Bounds on ⟨p₁·p₂⟩ and ⟨1/r₂⟩ in the lowest P° state of charges −1, −1, +3 with masses 2, 1, ∞

Particles 1, 2 and 3 have charges −1, −1, +3 and masses 2, 1, ∞, and move in continuous space. With ħ = 1,
H = p₁²/4 + p₂²/2 − 3/r₁ − 3/r₂ + 1/r₁₂,
where r₁ and r₂ are measured from particle 3.
The P° sector has L = 1 and odd parity. Enclose ⟨p₁·p₂⟩ and ⟨1/r₂⟩ in the lowest P° state of the exact problem.

Bounds and intervals are rounded outwards (lower ends down, upper ends up). The percentage comes from the printed bounds.

Let E(h) be the sector's lowest level for H + hO. The exact state of H is a trial function for it, so E(h) ≤ E(0) + h⟨O⟩, and for h > 0
(E(h) − E(0))/h ≤ ⟨O⟩ ≤ (E(0) − E(−h))/h.
Both sides need lower bounds on E(±h), but only an upper bound on E(0), which Rayleigh–Ritz gives. The lower bounds are Temple's E ≥ ⟨H⟩ − σ²/(ρ − ⟨H⟩), with σ² the variance of Lehmann's optimal function. The number ρ bounds the second level of H ± hO from below. It comes from a comparison atom with a fixed centre, by Bazley's projection, which replaces 1/r₁₂ by the inverse of the matrix of r₁₂ on a few hydrogenic states. If each energy is enclosed to within δ, then for small h the interval's width is about |E″|h + 2δ/h, and the two errors balance at h = √(2δ/|E″|). There is no bound where no trial function gets below ρ at one of ±h.

O = p₁·p₂ in the P° state. The functions are
ψ = [w₂P(Ω) + w₁P(Ω − 2)] exp(−6r₁ − 1.7r₂) + [w₂P(Ω − 1) + w₁P(Ω − 2)] exp(−6.9r₁ − 6.9r₂),
where wⱼ = xⱼ + iyⱼ, and each P(n) is any polynomial of degree n in r₁, r₂, r₁₂ (absent for n < 0).
h | ⟨O⟩ at Ω = 2 (16 terms, 0.08 s) | ⟨O⟩ at Ω = 4 (75 terms, 1 s) | ⟨O⟩ at Ω = 5 (131 terms, 7 s)
0.05 | no bound | no bound | no bound
0.015 | no bound | no bound | no bound
0.005 | [−3.6, 6.4] | [−0.05, 0.07] | [−0.015, 0.006]
0.0015 | [−13, 15] | [−0.12, 0.14] | [−0.018, 0.008]
0.0005 | [−37, 39] | [−0.34, 0.35] | [−0.036, 0.027]
0.00015 | [−123, 124] | [−1.1, 1.2] | [−0.11, 0.10]
At h = −0.005, |p₁·p₂| ≤ (p₁² + p₂²)/2 gives H + hO ≥ 0.2475p₁² + 0.4975p₂² − 3/r₁ − 3/r₂ + 1/r₁₂. Without the repulsion its second level is 1s3p at −9.5934, and projecting on 8 states gives −9.3243, which rounds down to ρ = −9.325. The last column's entry at h = 0.005 comes from E(−0.005) ≥ −9.5015806, E(0) ≤ −9.5015553 and E(0.005) ≥ −9.5016263, and the others likewise from bounds that aren't shown. The Ritz functions themselves give ⟨O⟩ = −0.009, −0.006 and −0.006, uncertified. Second differences of Ritz values give |E″| ≈ 2.1, so the balance predicts h ≈ 0.0037 at Ω = 5 (δ = 1.4e-5), and is quoted only where it fits the table.

O = 1/r₂ in the P° state.
h | ⟨O⟩ at Ω = 2 (16 terms, 0.07 s) | ⟨O⟩ at Ω = 4 (75 terms, 1 s) | ⟨O⟩ at Ω = 5 (131 terms, 5 s)
0.1 | [0.27, 0.69] | [0.488, 0.518] | [0.490, 0.516]
0.03 | [−0.2, 1.2] | [0.493, 0.513] | [0.4986, 0.5073]
0.01 | [−1.4, 2.4] | [0.485, 0.521] | [0.5002, 0.5057]
0.003 | [−6, 7] | [0.44, 0.56] | [0.497, 0.509]
0.001 | [−18, 19] | [0.34, 0.67] | [0.488, 0.518]
0.0003 | [−61, 62] | [−0.1, 1.1] | [0.455, 0.551]
At h = −0.01, H + hO = 0.25p₁² + 0.5p₂² − 3/r₁ − 3.01/r₂ + 1/r₁₂. Without the repulsion its second level is 1s3p at −9.5033, and projecting on 8 states gives −9.2346, which rounds down to ρ = −9.235. The last column's entry at h = 0.01 comes from E(−0.01) ≥ −9.5066118, E(0) ≤ −9.5015553 and E(0.01) ≥ −9.4965529, and the others likewise from bounds that aren't shown. The Ritz functions themselves give ⟨O⟩ = 0.5207, 0.5033 and 0.5030, uncertified. Second differences of Ritz values give |E″| ≈ 0.25, so the balance predicts h ≈ 0.036 at Ω = 4 (δ = 1.6e-4) and h ≈ 0.011 at Ω = 5 (δ = 1.4e-5), and is quoted only where it fits the table.

What follows, from the best two ends in each table.
−0.015 ≤ ⟨p₁·p₂⟩ ≤ 0.006. Its sign isn't decided.
0.5002 ≤ ⟨1/r₂⟩ ≤ 0.5057, a width of 1.1% of its midpoint. By Jensen's inequality ⟨r₂⟩ ≥ 1.97.